A correlation in the Ising model with couplings of both signs in a field on the medial bow-tie lattice with two types of bond

The infinite medial bow-tie lattice has sites A to E in each cell (x,y). With a bare letter meaning cell 0, the bonds of type 1 are the translates of A–B, A–C, A–D(0,−1), A–E(0,−1), B–C(−1,0), B–D, C–E and D–E(−1,0); those of type 2 are the translates of B–C and D–E. Each site has a spin + or −, and δᵢⱼ is 1 for equal spins and 0 otherwise, while uᵢ is 1 for + and 0 for −. The Boltzmann weight has a factor (3/2)^δᵢⱼ for each bond of type 1, (3/5)^δᵢⱼ for each bond of type 2 and (5/2)^uᵢ for each site. Up to a shift of the energy's zero, that is H = −ΣJσᵢσⱼ − hΣσᵢ with βJ₁ = 0.203, βJ₂ = −0.255 and βh = 0.458. Bound ⟨δᵢⱼ⟩ on sites A and E(0,−1), averaged over the lattice's symmetries, in any periodic Gibbs state.

Bounds are rounded outwards (lower ones down, upper ones up), and the gaps between them come from the printed numbers.

Averaging over lattice symmetries keeps a state Gibbs. In a Gibbs state any finite set of free sites has Boltzmann probabilities given its boundary (the Dobrushin–Lanford–Ruelle equations), but the boundary's distribution is unknown. So any quantity's average lies between its least and greatest conditional mean, and terms that average to zero by symmetry may be added to it first. The tables give these conditional means, with one boundary state for each distinct row of means, and in each ⟨X⟩ is the wanted average.

Let site 0 = A be free, with the boundary 1 = B, 2 = C, 3 = D(0,−1), 4 = E(0,−1). Take X = (δ₀₁ + δ₀₂ + δ₀₃ + δ₀₄)/4.
boundary | odds +:− | X
++++ | 405:32 | 405/437
+++− | 45:8 | 143/212
++−− | 5:2 | 1/2
+−−− | 10:9 | 37/76
−−−− | 40:81 | 81/121
X is least at +−−−, so ⟨X⟩ ≥ 37/76. X is greatest at ++++, so ⟨X⟩ ≤ 405/437.

Let site 0 = B be free, with the boundary 1 = A, 2 = C(−1,0), 3 = D, 4 = C. Take X = δ₀₁, Y = δ₁₄, V = u₀ and W = (u₂ + u₃ + u₄)/3. By symmetry ⟨X⟩ = ⟨Y⟩ and ⟨V⟩ = ⟨W⟩.
boundary | odds +:− | X | Y | V | W | X − (3/11)(X − Y) − (3/10)(V − W) | X − (2/7)(X − Y) + (5/13)(V − W)
++++ | 81:16 | 81/97 | 1 | 81/97 | 1 | 0.930 | 0.819
+++− | 225:16 | 225/241 | 0 | 225/241 | 2/3 | 0.599 | 0.770
++−+ | 9:4 | 9/13 | 1 | 9/13 | 2/3 | 0.769 | 0.790
++−− | 25:4 | 25/29 | 0 | 25/29 | 1/3 | 0.468 | 6485/7917
+−−+ | 1:1 | 1/2 | 1 | 1/2 | 1/3 | 0.586 | 0.707
+−−− | 25:9 | 25/34 | 0 | 25/34 | 0 | 235/748 | 0.808
−+++ | 9:4 | 4/13 | 0 | 9/13 | 1 | 0.316 | 0.101
−++− | 25:4 | 4/29 | 1 | 25/29 | 2/3 | 0.3144 | 0.459
−+−+ | 1:1 | 1/2 | 0 | 1/2 | 2/3 | 0.414 | 0.293
−+−− | 25:9 | 9/34 | 1 | 25/34 | 1/3 | 0.345 | 0.629
−−−+ | 4:9 | 9/13 | 0 | 4/13 | 1/3 | 0.511 | 0.485
−−−− | 100:81 | 81/181 | 1 | 100/181 | 0 | 0.432 | 0.818
X − (3/11)(X − Y) − (3/10)(V − W) is least at +−−−, so ⟨X⟩ ≥ 235/748. X − (2/7)(X − Y) + (5/13)(V − W) is greatest at ++−−, so ⟨X⟩ ≤ 6485/7917.

Let sites 0 = A and 1 = B be free, with the boundary 2 = C, 3 = D(0,−1), 4 = E(0,−1), 5 = C(−1,0), 6 = D. Take X = δ₀₁, Y = δ₁₂, V = δ₃₄ and W = δ₀₂. By symmetry ⟨Y⟩ = ⟨V⟩ and ⟨X⟩ = ⟨W⟩.
boundary | odds ++:+−:−+:−− | X | Y | V | W | X − (1/23)(Y − V) − (3/16)(X − W) | X + (1/21)(Y − V) + (1/38)(X − W)
+++++ | 3645:720:288:128 | 539/683 | 0.823 | 1 | 0.913 | 0.820 | 0.777
++++− | 405:180:32:32 | 437/649 | 437/649 | 1 | 585/649 | 0.730 | 0.652
+++−− | 405:405:32:72 | 477/914 | 437/914 | 1 | 405/457 | 0.613 | 0.487
++−++ | 405:80:72:32 | 23/31 | 477/589 | 0 | 485/589 | 0.722 | 0.7784
++−+− | 45:20:8:8 | 53/81 | 53/81 | 0 | 65/81 | 0.654 | 0.682
++−−− | 45:45:8:18 | 63/116 | 53/116 | 0 | 45/58 | 0.56688 | 0.559
+−−++ | 405:80:162:72 | 477/719 | 567/719 | 1 | 485/719 | 0.675 | 0.653
+−−+− | 45:20:18:18 | 63/101 | 63/101 | 1 | 65/101 | 0.644 | 0.605
+−−−− | 10:10:4:9 | 19/33 | 14/33 | 1 | 20/33 | 0.606 | 0.548
−++++ | 1125:80:200:32 | 0.80515 | 0.07794 | 1 | 0.16145 | 0.725 | 0.778
−+++− | 1125:180:200:72 | 63/83 | 0.1598 | 1 | 0.1725 | 0.686 | 0.734
−++−− | 1125:405:200:162 | 117/172 | 0.300 | 1 | 181/946 | 0.619 | 0.660
−+−++ | 1125:80:450:72 | 0.6931 | 0.0880 | 0 | 0.3023 | 0.616 | 0.708
−+−+− | 125:20:50:18 | 143/213 | 38/213 | 0 | 68/213 | 0.598 | 0.689
−+−−− | 250:90:100:81 | 331/521 | 171/521 | 0 | 181/521 | 0.567 | 0.659
−−−++ | 2250:160:2025:324 | 0.541 | 0.102 | 1 | 0.494 | 0.571 | 0.499
−−−+− | 250:40:225:81 | 331/596 | 121/596 | 1 | 153/298 | 0.582 | 0.519
−−−−− | 1000:360:900:729 | 247/427 | 0.364 | 1 | 0.545 | 0.600 | 0.549
X − (1/23)(Y − V) − (3/16)(X − W) is least at ++−−−, so ⟨X⟩ ≥ 0.5668. X + (1/21)(Y − V) + (1/38)(X − W) is greatest at ++−++, so ⟨X⟩ ≤ 0.7784.

Using every such identity gives a linear program for the boundary states' probabilities. Each row below adds one set of free sites, which replaces any that it contains. Gaps are relative to |⟨δᵢⱼ⟩ − 1/2|, the distance from random states, which is 0.223 at the last row's midpoint.
region added | unknowns | ⟨δᵢⱼ⟩ ≥ | ⟨δᵢⱼ⟩ ≤ | gap | time
each single site | 23 | 0.687 | 0.771 | 38% | 0.02 s
A, B | 32 | 0.698 | 0.746 | 22% | 0.02 s
B, C | 52 | 0.707 | 0.735 | 13% | 0.04 s
C(−1,0), B | 88 | 0.716 | 0.735 | 8.5% | 0.06 s
A, B, C | 72 | 0.716 | 0.735 | 8.5% | 0.03 s
D(0,−1), A, B | 108 | 0.717 | 0.730 | 5.8% | 0.06 s
B, C, D, E | 132 | 0.7188 | 0.7274 | 3.9% | 0.08 s
B(0,−1), C(0,−1), D(0,−1), E(0,−1), A | 144 | 0.7194 | 0.7258 | 2.9% | 0.1 s
A, B, C, D, E, A(0,1) | 148 | 0.7194 | 0.7256 | 2.8% | 0.1 s
B, C, D, E, B(1,0), C(1,0), D(1,0) | 368 | 0.7206 | 0.7249 | 1.9% | 1 s

In row 9, the range is [0.5884, 0.7728] from one region and its own symmetries alone, [0.7095, 0.7297] with identities between single sites and [0.7193, 0.7259] with those between pairs. With the weight (3/2)^(δᵢⱼ) changed to w^(δᵢⱼ), row 9 gives [0.6164, 0.6177] at w = 8/7, [0.6482, 0.6511] at w = 5/4, [0.8406, 0.8456] at w = 2 and [0.9506, 0.9541] at w = 3.